Necessary and sufficient conditions for the finite-range well −r⁴ ln r to bind

In the continuum in three dimensions, H = −∇² − g v(r) (ħ = 1, mass ½), with v(r) = −r⁴ ln r for r < 1 and v = 0 beyond. For angular momenta ℓ = 0, 1, 2, 4, 5, 6 and 10, bound the coupling at which the first bound state appears.

Bounds and their coefficients are rounded outwards (lower bounds down, sufficient couplings up). The table of lower bounds and the errors come from the printed numbers.

With t = ln r and λ = ℓ + ½, a sector binds exactly when some w(t), which stands for √r times the radial function, has ∫(w′² + λ²w²) dt < g∫q w² dt, where q = r²v. Hölder's inequality and the sharp Sobolev inequality on the line then require g^p I(p) ≥ C(2λ)^(2p−1), with I(p) = ∫q^p dt and C = p^p Γ(p)²/((p − 1)^(p−1) Γ(2p)) (Glaser–Martin–Grosse–Thirring). p = 1 is Bargmann's condition.

I(1) = ∫₀¹ [−r⁵ ln(r)] dr = 1/36 ≈ 0.0277778, so g ≥ 72λ
I(5/4) ≈ 0.0121715, so g ≥ 87.717λ^(6/5)
I(3/2) ≈ 0.00547054, so g ≥ 82.254λ^(4/3)
I(2) = ∫₀¹ [r¹¹ ln²(r)] dr = 1/864 ≈ 0.00115741, so g ≥ 67.882λ^(3/2)
I(3) = ∫₀¹ [−r¹⁷ ln³(r)] dr = 1/17496 ≈ 0.0000571559, so g ≥ 50.129λ^(5/3)
I(4) = ∫₀¹ [r²³ ln⁴(r)] dr = 1/331776 ≈ 3.01408×10⁻⁶, so g ≥ 41.181λ^(7/4)
I(6) = ∫₀¹ [r³⁵ ln⁶(r)] dr = 5/544195584 ≈ 9.18787×10⁻⁹, so g ≥ 32.600λ^(11/6)
p → ∞ is Hardy's bound. q peaks at r ≈ 0.846, where dq/dr = −r⁵ − 6r⁵ ln r vanishes, and q ≤ 0.061314 gives g ≥ 16.309λ².

The resulting lower bounds on g are:
ℓ | p = 1 | 5/4 | 3/2 | 2 | 3 | 4 | 6 | ∞
0 | 36.0 | 38.1 | 32.6 | 23.9 | 15.7 | 12.2 | 9.14 | 4.07
1 | 108 | 142.6 | 141.2 | 124 | 98.5 | 83.7 | 68.5 | 36.6
2 | 180 | 263 | 279.0 | 268 | 230 | 204 | 174 | 101
4 | 324 | 533 | 611 | 647 | 614 | 572 | 513 | 330
5 | 396 | 678 | 798 | 875 | 859 | 813 | 742 | 493
6 | 468 | 829 | 997 | 1124 | 1134 | 1089 | 1008 | 689
10 | 756 | 1474 | 1891 | 2309 | 2523 | 2522 | 2428 | 1798

Martin's s-wave condition is g² ∫v dr ∫r²v dr ≥ 1. Here ∫v dr = 1/25 = 0.04 and ∫r²v dr = 1/49 ≈ 0.0204082, so g ≥ 34.9.

Any trial w gives a sufficient coupling, the left side's integral over the right's. Calogero's has a kink at r = R, and the Sobolev optimizers are smooth.
ℓ = 0: √min(r/R, R/r) with R = 0.77 gives 1/0.023604, or 42.4. √sech(ln(r/0.72)) gives (3π/8)/0.0270872, or 43.5.
ℓ = 1: min(r/R, R/r)^(3/2) with R = 0.78 gives 3/0.018052, or 167. √sech(3 ln(r/0.75)) gives (9π/8)/0.0237573, or 148.8.
ℓ = 2: min(r/R, R/r)^(5/2) with R = 0.79 gives 5/0.014535, or 344. √sech(5 ln(r/0.77)) gives (15π/8)/0.0203665, or 289.3.
ℓ = 4: min(r/R, R/r)^(9/2) with R = 0.81 gives 9/0.010357, or 869. sech(9 ln(r/0.78)/2) gives 12/0.0179106, or 670.0.
ℓ = 5: min(r/R, R/r)^(11/2) with R = 0.81 gives 11/0.0090227, or 1220. sech(11 ln(r/0.79)/2) gives (44/3)/0.0160834, or 912.0.
ℓ = 6: min(r/R, R/r)^(13/2) with R = 0.82 gives 13/0.0079784, or 1630. sech(13 ln(r/0.8)/2) gives (52/3)/0.0145398, or 1193.
ℓ = 10: min(r/R, R/r)^(21/2) with R = 0.83 gives 21/0.0054017, or 3888. sech²(21 ln(r/0.81)/4) gives (168/5)/0.0129581, or 2593.

A validated node count gives the true thresholds, and relative errors are measured from the middle of its interval. The table has them for the better upper bound and for the best finite p above. Its last columns share out the latter's loss, unless that is negligible, between the two inequalities, in the true state (uncertified).
ℓ | between | upper bound's error | p | its error | Hölder's share | Sobolev's
0 | 40.44 and 40.45 | 4.8% | 5/4 | 5.8% | 81% | 19%
1 | 147.21 and 147.22 | 1.1% | 5/4 | 3.1% | 79% | 21%
2 | 287.44 and 287.45 | 0.65% | 3/2 | 2.9% | 84% | 16%
4 | 665.97 and 665.98 | 0.60% | 2 | 2.8% | 83% | 17%
5 | 903.76 and 903.77 | 0.91% | 2 | 3.2% | 78% | 22%
6 | 1173.7 and 1173.8 | 1.6% | 3 | 3.4% | 73% | 27%
10 | 2575.7 and 2575.8 | 0.67% | 3 | 2.0% | 76% | 24%